The saturation field of the spin-1 Heisenberg bond-alternating diamond chain

Each cell n ∈ ℤ has spins aₙ, bₙ and cₙ of length 1 (ħ = 1), and

H = H₀ − h Sᶻ_total, with H₀ = Σₙ [aₙ·bₙ + aₙ·cₙ + 1.5 (bₙ·aₙ₊₁ + cₙ·aₙ₊₁) + 0.5 bₙ·cₙ].

Bracket h_sat, the least h at which the polarized state is a ground state.

Upper bounds are rounded up, after adding a tiny safety margin.

The polarized state has ⟨H₀⟩ = 2 × 1 + 2 × 1.5 × 1 + 0.5 × 1 = 5.5 per cell. A magnon (one spin lowered by a step) of momentum k costs an eigenvalue of h + T, where the Hermitian matrix T has

T_aa = −5, T_bb = −3, T_cc = −3, T_ab = 1 + 1.5 e^(−ik), T_ac = 1 + 1.5 e^(−ik), T_bc = 0.5.

With u = cos k, det(h + T) = (h − 3.5)(h² − 7.5h − 6u + 6). This is h(h − 7.5)(h − 3.5) at k = 0 and (h − 3.5)(h² − 7.5h + 12) at k = π. Over all k, the largest root in h occurs at k = 0. Below it a magnon lowers the energy, so h_sat ≥ h₁ = 7.5, where det(h + T) = −24(u − 1).

For each spin let ν = s − Sᶻ and β = S⁺/√(2s). Then, summing the quadratic form over sites, H = const + β†(h + T)β + V, with

V = Σₙ [ν(aₙ)ν(bₙ) + ν(aₙ)ν(cₙ) + 1.5 [ν(bₙ)ν(aₙ₊₁) + ν(cₙ)ν(aₙ₊₁)] + 0.5 ν(bₙ)ν(cₙ) + (h − 5) ν(aₙ)(ν(aₙ) − 1)/2 + (h − 3) ν(bₙ)(ν(bₙ) − 1)/2 + (h − 3) ν(cₙ)(ν(cₙ) − 1)/2].

At h = 7.5, with |A|² = A†A, β†(h + T)β = Σₙ [(1/36) |2a⁺ₙ + 9b⁺ₙ + c⁺ₙ + 3a⁺ₙ₊₁|² + (1/45) |2a⁺ₙ + 10c⁺ₙ + 3a⁺ₙ₊₁|² + (3/10) |a⁺ₙ − a⁺ₙ₊₁|²]. Every part is nonnegative at h₁, so h_sat = h₁ exactly.

For comparison, H is the sum of the translates of

K = a₁·b₁ + a₁·c₁ + (3/2) (b₁·a₂ + c₁·a₂) + (1/2) b₁·c₁ − h[(1/2) (aᶻ₁ + aᶻ₂) + bᶻ₁ + cᶻ₁],

whose polarized state lies below all its states with 1, 2, 3 and 4 magnons beyond h ≈ 8.00000, 7.105, 6.212 and 5.517 respectively (no larger number needs more than the highest of these), so h_sat ≤ 8.00001. Adding to K the best terms that cancel between translates gives 7.50001.

With coupling g on bₙ·cₙ, the cluster c₁…b₃ confirms each h₁ as h_sat to 0.00001:

g | h₁ | reached at
each of −0.5, 0.25, 0.75, 1, 1.5 and 2 | 7.5 | k = 0